Barta's bound for the Heisenberg model on a ring of 10 with third-neighbour bonds

For 10 spins 1/2, H = Σ Sᵢ·Sⱼ over 20 bonds: the path 1–2–…–10, 1–4, 1–8, 1–10, 2–5, 2–9, 3–6, 3–10, 4–7, 5–8, 6–9, 7–10. Bound the lowest energy E with total Sᶻ = 0, and the step from E to the lowest energy with Sᶻ = 1.

Bounds are rounded outwards (lower ones down, upper ones up) unless marked “about”. Errors and the step's range come from the printed bounds.

Rotating the sublattice {1,3,5,7,9} by π about z (Marshall) makes every exchange element −1/2, so E ≥ min Hψ/ψ for any ψ > 0 on the 252 configurations with 5 spins down. By Lieb–Mattis the ground state has spin (5 − 5)/2 = 0, so E is its energy. If a counts antiparallel bonds, ψ = 1 has Hψ/ψ = 5 − a. As a is at most 20 and averages 20×2×5×5/(10×9) = 100/9, −15 ≤ E ≤ −6.111.

Take ψ = tᵃ with t = 1.25. Exchanging an antiparallel bond's spins adds −½t^(the change in a) to the diagonal energy. The worst configuration at each a:
a | configurations | down spins of the worst | Hψ/ψ
20 | 2 | {1,3,5,7,9} | −5 − ½(20t⁻⁶) ≥ −7.622
14 | 40 | {1,2,3,5,7} | −2 − ½(t⁶ + 6t⁻² + 6t⁻⁴ + t⁻⁶) ≥ −7.188
12 | 70 | {1,2,3,6,7} | −1 − ½(4t² + 4 + 4t⁻²) ≥ −7.405
10 | 120 | {1,2,3,4,6} | −½(2t⁴ + 3t² + 4 + t⁻²) ≥ −7.106
8 | 20 | {1…5} | 1 − ½(2t⁶ + 6t²) ≥ −7.503
So E ≥ −7.622. Raising t worsens the row a = 8, and lowering it a = 20. Numerically, those values of a hold 1.1% and 31% of the true state's weight.

For comparison, H is the sum of the stars of 4 bonds around {1,3,5,7,9}, with the minima −(4 + 2)/4, so E ≥ −5×1.5 = −7.5.

The eigenvector certifies −7.30007 ≤ E ≤ −7.30006. Barta's and Rayleigh's bounds, each optimized, with parameters counted after symmetry and errors relative to that upper end:
  tᵃ (1 parameter): −7.583 (3.9%) and −7.263 (0.51%)
  + pairs at distance 2 (2 parameters): −7.503 (2.8%) and −7.272 (0.38%)
  + all pairs (2 parameters): −7.503 (2.8%) and −7.272 (0.38%)
Rayleigh's best t is about 1.278, and at its unrounded value Barta's bound is about −8.3.

With 4 spins down, such functions give [−6.595, −6.4597]. So by them alone the singlet–triplet gap lies between −6.595 + 7.272 = 0.677 and −6.4597 + 7.503 = 1.0433. That sector's eigenvector certifies [−6.46411, −6.46410], and the two eigenvectors narrow the difference to [0.83595, 0.83597].